Borromean windows of AABC and its parts, in barrier-ringed wells

Particles move in the three-dimensional continuum at zero total momentum, with H = Σkᵢpᵢ² + gΣxᵢⱼ v(rᵢⱼ), p = −i∇ and v(r) = −exp(−r²) + 0.05 exp(−(r/4)²). Here k = ħ²/2m is 1 for A, 1/4 for B and 1 for C, and x is 0 for AA, 1 for AB, 1.1 for AC and 1 for BC. Like particles are bosons. For AAB, AAC, ABC and AABC, numbered as written, bound the critical g above which H has negative spectrum. Which can be bound while none of their parts is?

Bounds are rounded outwards (lower ones down, upper ones up), which can only narrow a proved window. The table's ratios come from the printed bounds, and are also rounded outwards.

Counting nodes at zero energy shows that p² + gv first binds at g₀ ∈ [3.8762, 3.8763]. So a pair binds at g₀(kᵢ + kⱼ)/x, which is in [4.845, 4.846] for AB, [7.047, 7.048] for AC and [4.845, 4.846] for BC.
If the kinetic energy T is at least Σaᵢⱼpᵢⱼ², with each pᵢⱼ conjugate to rᵢⱼ, then H ≥ 0 for g ≤ g₀ min(a/x). The naive shares (kᵢ + kⱼ)/(number of bodies − 1) drop each pair's overall motion, and Hall and Post's (kᵢ + kⱼ)(mᵢ + mⱼ)/Σm do not. Better still, take a simplex with squared edges Dᵢⱼ, put (Dⱼₗ − Dᵢₗ)/2Dᵢⱼ of each spectator's pₗ into pᵢⱼ, match T whenever pᵢ = −pⱼ and the rest vanish, and tune D until a is nearly proportional to x. Shares and their equations are exact rationals, used unrounded, and decimals of a/x are rounded down. In the other direction, a trial state has negative energy above g = ⟨T⟩/⟨−Σxv⟩.

AAB. For AB, the naive a/x = 5/8 gives 2.422, and Hall and Post's 25/24 gives 4.037. Edges D₁₂ = 61 and D₁₃ = 34 give p₁₂ = (p₁ − p₂)/2 and p₁₃ = (p₁ − p₃)/2 − (27/68)p₂. Matching needs
a₁₂ + (3721/2312) a₁₃ = 2
(1/4) a₁₂ + (4673/4624) a₁₃ = 5/4
so T = (29/1875) p₁₂² + (2312/1875) (p₁₃² + p₂₃²). Now a/x ≥ 1.233, and nothing binds up to 4.779.

AAC. For AC, the naive a/x = 10/11 gives 3.523, and Hall and Post's 40/33 gives 4.698. Edges D₁₂ = 38 and D₁₃ = 26 give p₁₂ = (p₁ − p₂)/2 and p₁₃ = (p₁ − p₃)/2 − (3/13)p₂. Matching needs
a₁₂ + (361/338) a₁₃ = 2
(1/4) a₁₂ + (725/676) a₁₃ = 2
so T = (4/363) p₁₂² + (676/363) (p₁₃² + p₂₃²). Now a/x ≥ 1.692, and nothing binds up to 6.558.

ABC. For AB, AC and BC, the naive a/x = (5/8, 10/11, 5/8) gives 2.422, and Hall and Post's (25/24, 20/33, 25/24) gives only 2.349. Edges D₁₂ = 11, D₁₃ = 16 and D₂₃ = 11 give p₁₂ = (p₁ − p₂)/2 − (5/22)p₃, p₁₃ = (p₁ − p₃)/2 and p₂₃ = (p₂ − p₃)/2 + (5/22)p₁. Matching needs
a₁₂ + (1/4) a₁₃ + (9/121) a₂₃ = 5/4
(64/121) a₁₂ + a₁₃ + (64/121) a₂₃ = 2
(9/121) a₁₂ + (1/4) a₁₃ + a₂₃ = 5/4
so T = (363/392) p₁₂² + (50/49) p₁₃² + (363/392) p₂₃². Now a/x ≥ (0.9260, 0.9276, 0.9260), and nothing binds up to 3.589.

AABC. For AB, AC and BC, the naive a/x = (5/12, 20/33, 5/12) gives 1.615, and Hall and Post's (25/28, 0.5194, 25/28) gives 2.013. Edges D₁₂ = 123, D₁₃ = 72, D₁₄ = 96 and D₃₄ = 56 give p₁₂ = (p₁ − p₂)/2, p₁₃ = (p₁ − p₃)/2 − (17/48)p₂ − (5/18)p₄, p₁₄ = (p₁ − p₄)/2 − (9/64)p₂ − (1/12)p₃ and p₃₄ = (p₃ − p₄)/2 + (3/14)(p₁ + p₂). Matching needs
a₁₂ + 1.4592 a₁₃ + 0.8208 a₁₄ ≈ 2
(1/4) a₁₂ + 1.0213 a₁₃ + 0.3436 a₁₄ + (4/49) a₃₄ ≈ 1.25
(1/4) a₁₂ + 0.6108 a₁₃ + 1.1292 a₁₄ + (25/49) a₃₄ ≈ 2
(8/81) a₁₃ + (25/72) a₁₄ + a₃₄ = 1.25
so T ≈ 0.006188 p₁₂² + 0.8408 (p₁₃² + p₂₃²) + 0.9344 (p₁₄² + p₂₄²) + 0.8425 p₃₄². Now a/x ≥ (0.8407, 0.8494, 0.8425), and nothing binds up to 3.258.

Sums of correlated Gaussians (their number and time in brackets) give upper bounds. The last column is the critical g relative to the g at which one of the cluster's pairs first binds, so it is at most 1.
cluster | critical g ≥ | ≤, small basis | ≤, large basis | ratio
AAB | 4.779 | 4.862 (8, 0.2 s) | 4.843 (32, 1.2 s) | [0.986, 1.000]
AAC | 6.558 | 6.855 (8, 0.2 s) | 6.848 (32, 1.8 s) | [0.930, 0.972]
ABC | 3.589 | 3.966 (8, 0.2 s) | 3.957 (32, 1.1 s) | [0.740, 0.817]
AABC | 3.258 | 3.670 (10, 0.3 s) | 3.665 (48, 6.1 s) | [0.672, 0.757]
AAB is bound with no bound part for 4.843 < g ≤ 4.845. AAC is bound with no bound part for 6.848 < g ≤ 7.047. ABC is bound with no bound part for 3.957 < g ≤ 4.845. AABC has negative spectrum before any pair does, but ABC is only excluded up to 3.589, so which of them binds first is undecided.